Hydrogen at the focus of a hard half spheroid

Let r₁ and r₂ be the distances from z = −3 and z = 3 on the axis. An electron is kept to r₁ + r₂ < 9 and z > 0, with ψ = 0 on the boundary and H = −½∇² − 1/r₂, in atomic units. Enclose E, the lowest level with L_z = 0, in the 3D continuum.

Bounds are rounded outwards (lower ones down, upper ones up), as are the least and greatest ratios before they are added. Gaps come from the printed numbers.

Removing the wall gives E ≥ −1/2. The ball of radius 1.5 about the nucleus fits inside, so a local-energy bound in it gives E ≤ 0.4371. The ball of radius 4.5 contains the cavity, so a local-energy bound in it gives E ≥ −0.4923.

With ξ, η = (r₁ ± r₂)/6 and ψ = f(ξ)g(η), 2r₁r₂(H − ε)ψ/ψ = α(ξ) + β(η), where
  αf = (1 − ξ²)f″ − 2ξf′ − (18εξ² + 6ξ)f,
  βg = (η² − 1)g″ + 2ηg′ + (18εη² − 6η)g.
For positive f and g that vanish at the wall, min α + min β ≥ 0 proves E ≥ ε, and max α + max β ≤ 0 proves E ≤ ε, since (H − ε)ψ/ψ then has one sign (Barta). Put ξ = 1 + ½t in f and η = 1 − t in g, with derivatives in t from now on. When a quotient's numerator and denominator are expanded in t^j(1 − t)^(n − j), it is a weighted mean of the ratios of their coefficients.

At ε = −0.3:
  αf = −(4t + t²)f″ − (4 + 2t)f′ − (0.6 − 2.4t − 1.35t²)f, and a finite α needs f″(1) = −(6/5)f′(1),
  f = (1 − t)(30 − 23t + 10t² − 2t³) = 30 − 53t + 33t² − 12t³ + 2t⁴,
  α = (194 − 124.2t + 3.3t² + 34.15t³ + 8.7t⁴ − 2.7t⁵)/(30 − 23t + 10t² − 2t³),
  with ratios 194/30 ≈ 6.4667, 845.8/127 ≈ 6.6598, 1446.5/218 ≈ 6.6353, 1238.85/190 ≈ 6.5203, 560.1/84 ≈ 6.6679, 113.25/15 ≈ 7.5500.
  βg = −(2t − t²)g″ − (2 − 2t)g′ − (11.4 − 16.8t + 5.4t²)g, and a finite β needs g″(1) = 0,
  g = (1 − t)(28 − 42t + 39t² − 20t³ + 6t⁴) = 28 − 70t + 81t² − 59t³ + 26t⁴ − 6t⁵,
  β = (−179.2 + 301.2t − 401.4t² + 470t³ − 435t⁴ + 208.8t⁵ − 32.4t⁶)/(28 − 42t + 39t² − 20t³ + 6t⁴),
  with ratios −179.2/28 ≈ −6.4000, −774/126 ≈ −6.1429, −1583.4/249 ≈ −6.3590, −1707.6/276 ≈ −6.1870, −1109.4/180 ≈ −6.1633, −426/66 ≈ −6.4545, −68/11 ≈ −6.1818.
Since 6.466 − 6.455 > 0, E ≥ −0.3.

At ε = −0.24:
  αf = −(4t + t²)f″ − (4 + 2t)f′ − (1.68 − 1.32t − 1.08t²)f,
  f = (1 − t)(20 − 15t + 6t² − t³) = 20 − 35t + 21t² − 7t³ + t⁴,
  α = (106.4 − 74.4t − 8.28t² + 13.4t³ + 5.16t⁴ − 1.08t⁵)/(20 − 15t + 6t² − t³),
  with ratios 106.4/20 ≈ 5.3200, 457.6/85 ≈ 5.3835, 758.12/146 ≈ 5.1926, 606.16/127 ≈ 4.7729, 241.52/56 ≈ 4.3129, 41.2/10 ≈ 4.1200.
  βg = −(2t − t²)g″ − (2 − 2t)g′ − (10.32 − 14.64t + 4.32t²)g,
  g = (1 − t)(5 − 7t + 6t² − 3t³ + t⁴) = 5 − 12t + 13t² − 9t³ + 4t⁴ − t⁵,
  β = (−27.6 + 41.44t − 50t² + 49.04t³ − 50.16t⁴ + 27.6t⁵ − 4.32t⁶)/(5 − 7t + 6t² − 3t³ + t⁴),
  with ratios −27.6/5 ≈ −5.5200, −124.16/23 ≈ −5.3983, −256.8/46 ≈ −5.5826, −288.56/51 ≈ −5.6580, −202.64/33 ≈ −6.1406, −84/12 ≈ −7.0000, −14/2 ≈ −7.0000.
Since 5.384 − 5.398 < 0, E ≤ −0.24.

Polynomials fitted to flatten α and β do better, and are checked exactly. Numerical solutions guide the fits and each ε. The ranges are taken at ε ≈ E, and gaps are relative to the free level's binding 1/2. Degrees 2 and 3 gave no enclosure.
degree | range of α | range of β | lower | upper | relative gap | seconds
4 | 0.15 | 0.96 | −0.38 | −0.21 | 0.34 | 0.1
6 | 6.1e-4 | 0.033 | −0.2747 | −0.2709 | 0.0076 | 0.1
8 | 1.1e-6 | 0.0011 | −0.27288 | −0.27275 | 2.6e-4 | 0.2
11 | 1.6e-11 | 7.9e-6 | −0.27281584 | −0.27281496 | 1.8e-6 | 0.2
15 | 2.9e-14 | 9.8e-9 | −0.2728154029 | −0.2728154017 | 2.4e-9 | 0.2
α and β approach the separation constants 5.964 and −5.964 (uncertified).

Scaling the wall and both foci together:
focus's z | lower | upper
2.1 | 0.13594 | 0.13595
2.7 | −0.18792 | −0.18791
3 | −0.27282 | −0.27281
4.2 | −0.42688 | −0.42687